Local energies of the spin-1 XXZ chain

Each site n ∈ ℤ has a spin Sₙ of length 1 (ħ = 1), and

H = Σₙ [SˣₙSˣₙ₊₁ + SʸₙSʸₙ₊₁ + 0.5 SᶻₙSᶻₙ₊₁].

Bound the ground-state energy per site, e, by Barta's inequality with Jastrow functions.

Bounds are rounded outwards (lower ones down, upper ones and ⟨H⟩ up), but a fraction's decimal after ≈ is rounded to the nearest. Gaps come from the printed bounds.

Turning S₁, S₃, … by π about z leaves no positive off-diagonal element. The ground state is then nonnegative, so for any ψ > 0, e is an average of the local energy Hψ/ψ per site over configurations, and at least its minimum. For spins of length s and z component m, put ψ = φ Π √binomial(2s, s + m). A step from m to m ± 1 then contributes s ∓ m in place of a square root. In patterns, +, 0 and − are m = 1, 0 and −1.

For φ = 1 the local energy is 0.5 on the repeated pattern +, −1 on 0, −2.5 on +−, −0.5 on ++0, −1.5 on ++− and −1.75 on +0+−, and a search of all patterns finds nothing lower than −2.5.

For φ = Πₙ u^((Sᶻₙ)²), lowering Sᶻₙ and raising Sᶻₙ₊₁ multiplies φ by u^(−2Sᶻₙ + 2Sᶻₙ₊₁ + 2) (with the values before the move).

pattern | local energy | at u = 9/7
+ | 0.5 | 0.5000
0 | −u² | −1.6531
+0 | −1 | −1.0000
+− | −0.5 − 2u⁻² | −1.7099
+0+− | −0.75 − u⁻² | −1.3549

Each piece of the local energy depends on at most two consecutive spins, so a configuration is a path through overlapping words, and the lowest is a cycle. The table shows a few, including the lowest from a search of them all, the pattern +−, so e ≥ −277/162 ≈ −1.7099.

For φ = Πₙ u^(SᶻₙSᶻₙ₊₁), lowering Sᶻₙ and raising Sᶻₙ₊₁ multiplies φ by u^(−Sᶻₙ₋₁ + Sᶻₙ − Sᶻₙ₊₁ + Sᶻₙ₊₂ − 1).

pattern | local energy | at u = 3/4
+ | 0.5 | 0.5000
0 | −u⁻¹ | −1.3333
+0 | −u | −0.7500
+− | −0.5 − 2u³ | −1.34375
+0− | −5/6 − (2/3)u | −1.3333

With words of four spins, the search finds no cycle below the pattern +−, so e ≥ −1.34375.

A matrix-product state of bond dimension 32 gives e ≤ −1.224. Each row below optimizes one factor for every product of z components of its type and of even degree. The factors printed above were simplified, so a row of the same type can do better. A gap is the distance to −1.224 as a fraction of |e| ≈ 1.224.

products | factors | e ≥ | gap | some lowest patterns | ⟨H⟩ in ψ | time
one site | 1 | −1.687 | 38% | 0, +− | −0.934 | 0.01 s
pairs, distance ≤ 1 | 2 | −1.337 | 9.2% | 0, +−, ++−− | −1.146 | 0.01 s
pairs, distance ≤ 2 | 3 | −1.337 | 9.2% | 0, +−, ++−− | −1.146 | 0.01 s
pairs, distance ≤ 3 | 4 | −1.299 | 6.1% | 0, +−, +0−+− | −1.186 | 0.03 s
pairs, distance ≤ 4 | 5 | −1.298 | 6.0% | 0, +−, ++0−−0 | not computed | 0.2 s
degree ≤ 4, distance ≤ 2 | 8 | −1.302 | 6.4% | 0, +−, +−0 | −1.125 | 0.04 s
degree ≤ 4, distance ≤ 3 | 17 | −1.267 | 3.5% | 0, +−, +00− | −1.181 | 0.2 s

So local energies and that state give −1.267 ≤ e ≤ −1.224. The lower bound comes from the optimized factors of the row “degree ≤ 4, distance ≤ 3”, by a separate certificate that is not printed. For comparison, locally translation-invariant density matrices on five spins give e ≥ −1.267 (0.3 s).